Lower bounds from spin-reflection positivity for an acyclic C₁₁H₁₃ radical in the Pariser–Parr–Pople model

The molecule is C₁₁H₁₃, with the SMILES [CH2]C(=CC=C)C(=C)C(=C)C=C. Its 11 carbons, numbered in that order, have one π orbital each, and the 10 bonds are 1–2–3–4–5, 6–7, 8–9, 10–11, 2–6, 6–8 and 8–10. The Hamiltonian is H = −t Σ hᵢⱼ + U Σ nᵢ↑nᵢ↓ + Σ Vᵢⱼ(nᵢ − 1)(nⱼ − 1), where hᵢⱼ = Σσ (c†ᵢσ cⱼσ + h.c.) hops along a bond. Here t = 2.4 eV and U = 11.13 eV. The geometry is idealized as flat, with bonds of 1.4 Å and 120° angles; 6–2–3–4, 1–2–6–7, 2–3–4–5, 2–6–8–10 and 6–8–10–11 are trans. The last sum has each pair of atoms once. At r Å apart, Vᵢⱼ is the Mataga–Nishimoto form U/(1 + Ur/14.4) rounded to 0.01 eV, which at the shortest distances gives 5.35 eV at 1.40 Å, 3.87 eV at 2.425 Å and 3.52 eV at 2.80 Å.

E(M) is the lowest energy of this finite lattice model with 11 π electrons and Sᶻ = M, that is, with total spin at least M. We certify these energies and the spin gap.

Bounds are rounded outwards (lower ones down, upper ones up), unless marked ≈. Differences and percentages come from the printed numbers, and errors marked < are rounded up.

Atoms 1, 3, 5, 6, 9 and 10 form one sublattice, against five in the other, and we start from half the difference, M = 1/2. Exchange particles and holes for the down spins, with a sign on one sublattice. A state becomes a 462×462 matrix W, indexed by the occupations a of six up electrons and b of six down holes. H acts as L(W) = TW + WT + D∘W, where T is the spinless hopping, ∘ multiplies entries, and D(a, b) = ½Σᵢⱼ Vᵢⱼ(aᵢ − bᵢ)(aⱼ − bⱼ) with Vᵢᵢ = 11.13 eV. Moving one electron from atom 1 to 2 costs D = 11.13 − 5.35 = 5.78 eV. The matrix V has no eigenvalue below 4.53 eV, so the cross term −a·Vb is minus a Gram matrix.

Replacing a Hermitian W by |W| can't raise that term and changes no other, so some lowest state has W₀ ⪰ 0 (Lieb). If W ≻ 0 and L(W) ⪰ eW, then E(1/2) tr(W₀W) = tr(W₀L(W)) ≥ e tr(W₀W). This matrix form of Barta's bound needs only 462×462 factorizations for 213,444 amplitudes. The Hückel levels are ±5.275, ±4.042, ±2.921, ±1.874, ±1.182 and 0 eV. W = 1 has L(W) = 2T, so the lowest six give e ≈ 2×(−15.294) = −30.588 eV. The best determinant found gives −15.99924 eV and a converged Lanczos vector −18.24508 eV. Errors below are measured from the latter, as shares of the correlation energy between the two, 2.24584 eV.

The matrix exp(−βT) is a projected spin-density-wave state, and multiplying its entries by exp(−gD), a Jastrow factor, keeps it positive (β and g are in 1/eV). With tr W² = 1 and δ = 10⁻⁷ added to the diagonal, the largest e and the Rayleigh quotient bracket E(1/2) (a dash is below −100):

β | g = 0 | g = 0.02 | g = 0.05 | g = 0.07 | g = 0.1
0.15 | [−22.1, −13.0] | [−22.7, −12.2] | [−23.6, −11.0] | [−24.1, −10.1] | [−24.9, −8.9]
0.3 | [−63, −16.3] | [−25.1, −16.2] | [−20.2, −15.7] | [−20.9, −15.1] | [−21.9, −14.0]
0.4 | [–, −16.4] | [−54, −16.8] | [−19.7, −16.9] | [−19.7, −16.6] | [−20.8, −15.7]
0.7 | [–, −15.6] | [–, −16.6] | [−39, −17.53] | [−24.0, −17.75] | [−20.2, −17.54]
1.5 | [–, −14.4] | [–, −15.7] | [−67, −17.1] | [−47, −17.65] | [−34, −17.83]
3 | [–, −14.2] | [–, −15.5] | [−98, −17.0] | [−76, −17.55] | [−58, −17.79]

The best lower bound here, at β = 0.4 and g = 0.05, errs by 65%, and the best upper bound, at β = 1.5 and g = 0.1, by 18%. The latter state's own lower bound is worse than that of W = 1. Lanczos vectors grown from W = 1 needn't be positive, so δ is tuned for their lower bounds.

steps | least eigenvalue of W | δ | E(1/2) ≥ | error | E(1/2) ≤ | error
4 | −0.03 | 0.1 | −23.19 | 220% | −15.033 | 143%
8 | −0.01 | 0.1 | −20.75 | 112% | −17.683 | 25%
12 | −0.02 | 0.3 | −24.74 | 289% | −18.129 | 5.2%
16 | −0.005 | 0.03 | −24.43 | 275% | −18.231 | 0.63%
24 | −10⁻⁴ | 0.001 | −21.67 | 153% | −18.24501 | 0.0031%
32 | −2×10⁻⁵ | 10⁻⁴ | −18.95 | 31% | −18.24508 | <0.0005%

After 106 Lanczos steps, W's eigenvalues begin 0.822, 0.292, 0.230, 0.210 and 0.175, and four of the 462 are below 10⁻⁷. With δ = 10⁻⁹ it proves −18.24510 ≤ E(1/2) ≤ −18.24508 eV, in 3.1 s. Other sectors go the same way.

M | size of W | free electrons | E(M) ≥ | E(M) ≤ | E(M) − E(M − 1)
1/2 | 462 | −30.588 | −18.2451 | −18.2450 | –
3/2 | 330 | −28.224 | −16.7966 | −16.7965 | [1.4484, 1.4486]
5/2 | 165 | −24.476 | −14.6238 | −14.6237 | [2.1727, 2.1729]
7/2 | 55 | −18.634 | −11.1039 | −11.1038 | [3.5198, 3.5200]
9/2 | 11 | −10.550 | −6.2830 | −6.2829 | [4.8208, 4.8210]
11/2 | 1 | 0.000 | 0.0000 | 0.0000 | [6.2829, 6.2830]

So the ground state is a doublet, and the lowest state of higher spin is 1.4484 to 1.4486 eV above it, against 2.364 eV for free electrons.